Building a superpotential for the sech well, one function at a time

In the continuum in three dimensions, H = −∇² + V(r) (ħ = 1, mass ½), with V(r) = −2 sech(r). Bound the lowest level E with ℓ = 0 by factorizing H. Errors are relative to the binding energy.

Bounds are rounded outwards (lower ones down, upper ones up). Errors come from the printed numbers, unless stated otherwise.

For ℓ = 0 and any φ(r), let A = d/dr − 1/r + φ. On reduced radial functions H = A†A + L, where L = V + φ′ + 2φ/r − φ², so E ≥ inf L (Barta), as A†A ≥ 0. If the solution of Au = 0 has a finite norm and energy, it gives the upper bound ⟨L⟩. Maximizing inf L is a convex problem. Of 27 candidate terms, each step adds the one that does best and can be rounded and proved in interval arithmetic, with near ties going to the shorter formula. A few of the others, picked by rank, are compared with it, using unrounded and uncertified optima. The tables give each step's bounds, L at a few radii, and the time to round and prove the lower bound. Errors are measured from the middle of the node count's interval.

1. Alone, r/√(1 + r²) leaves an error of 71%. Using a constant instead would make it 1.3 times as large, and using 1/(10 + r) instead would make it 1.6 times as large. With φ = 0.62r/√(1 + r²), L = 1.86/√(1 + r²) − 0.3844r²/(1 + r²) − 0.62r²/(1 + r²)^(3/2) − 2 sech(r) ≥ −0.393, tightest at r ≈ 0.96 and ∞. Here u = r exp(−0.62√(1 + r²)).
2. Adding r e^(−0.04r²) removes 63% of the error. That gain would be 97% as large with r/√(100 + r²), 47% with r/(25 + r²) and under 1% with a constant. With φ = 0.53r/√(1 + r²) + 0.106r e^(−0.04r²), L = 1.59/√(1 + r²) + 0.318e^(−0.04r²) − 0.00848r²e^(−0.04r²) − 0.2809r²/(1 + r²) − 0.11236r²e^(−0.04r²)/√(1 + r²) − 0.011236r²e^(−0.08r²) − 0.53r²/(1 + r²)^(3/2) − 2 sech(r) ≥ −0.29, tightest at r ≈ 0.96 and 5.4. Here u = r exp(1.325e^(−0.04r²) − 0.53√(1 + r²)).
3. Adding r/√(100 + r²) removes 52% of the error. That gain would be 89% as large with r e^(−0.01r²), 15% with 1/(5 + r) and under 1% with a constant. With φ = 0.6r/√(1 + r²) + 0.2r e^(−0.04r²) − 1.02r/√(100 + r²), φ′ = 0.6/(1 + r²)^(3/2) + (0.2 − 0.016r²)e^(−0.04r²) − 102/(100 + r²)^(3/2) and L ≥ −0.259, tightest at r ≈ 1.3 and 3.6.
4. Adding r/(1 + r²) removes 82% of the error. That gain would be 98% as large with r e^(−r²). With φ = 1.16r/√(1 + r²) + 0.01r e^(−0.04r²) − 0.93r/√(100 + r²) − 0.488r/(1 + r²), φ′ = 1.16/(1 + r²)^(3/2) + 0.0004(25 − 2r²)e^(−0.04r²) − 93/(100 + r²)^(3/2) + 0.488(1 + r)(r − 1)/(1 + r²)² and L ≥ −0.2351, tightest at r ≈ 1.5 and 4.0.
5. Adding r/√(0.25 + r²) removes 72% of the error. That gain would be 94% as large with r e^(−0.2r). With φ = 1.24r/√(1 + r²) − 0.03r e^(−0.04r²) − 1.08r/√(100 + r²) − 0.7205r/(1 + r²) + 0.1224r/√(0.25 + r²), φ′ = 1.24/(1 + r²)^(3/2) + 0.0012(2r² − 25)e^(−0.04r²) − 108/(100 + r²)^(3/2) + 0.7205(1 + r)(r − 1)/(1 + r²)² + 0.2448/(1 + 4r²)^(3/2) and L ≥ −0.2314, tightest at r ≈ 0.67, 1.8 and 4.1.

A validated node count gives −0.2299512 < E < −0.2299511.
step | lower | error | upper | error | L(0.3) | L(1.1) | L(2) | L(3.5) | L(7) | time
1 | −0.393 | 71% | −0.2200 | 4.3% | −0.212 | −0.386 | −0.229 | −0.123 | −0.203 | 30 ms
2 | −0.29 | 26% | −0.22938 | 0.25% | −0.150 | −0.284 | −0.197 | −0.230 | −0.262 | 50 ms
3 | −0.259 | 13% | u ∉ L² | – | 0.013 | −0.252 | −0.240 | −0.257 | −0.124 | 70 ms
4 | −0.2351 | 2.2% | −0.22981 | 0.061% | −0.2202 | −0.2290 | −0.2325 | −0.2340 | −0.1970 | 0.1 s
5 | −0.2314 | 0.63% | −0.229935 | 0.0070% | −0.1934 | −0.2291 | −0.2312 | −0.2310 | −0.2217 | 0.2 s

Refitting without one term multiplies the final unrounded error by 39 (r/√(1 + r²)), 1.7 (r e^(−0.04r²)), 25 (r/√(100 + r²)), 14 (r/(1 + r²)) and 3.8 (r/√(0.25 + r²)). At step 5 the dual optimum (uncertified), the lowest-energy distribution that these terms can't rule out, puts probabilities 0.137, 0.597 and 0.266 at r ≈ 0.643, 1.79 and 4.20. Its ⟨r⟩ ≈ 2.27 and ⟨V⟩ ≈ −0.630 compare with the true 2.28 and −0.629.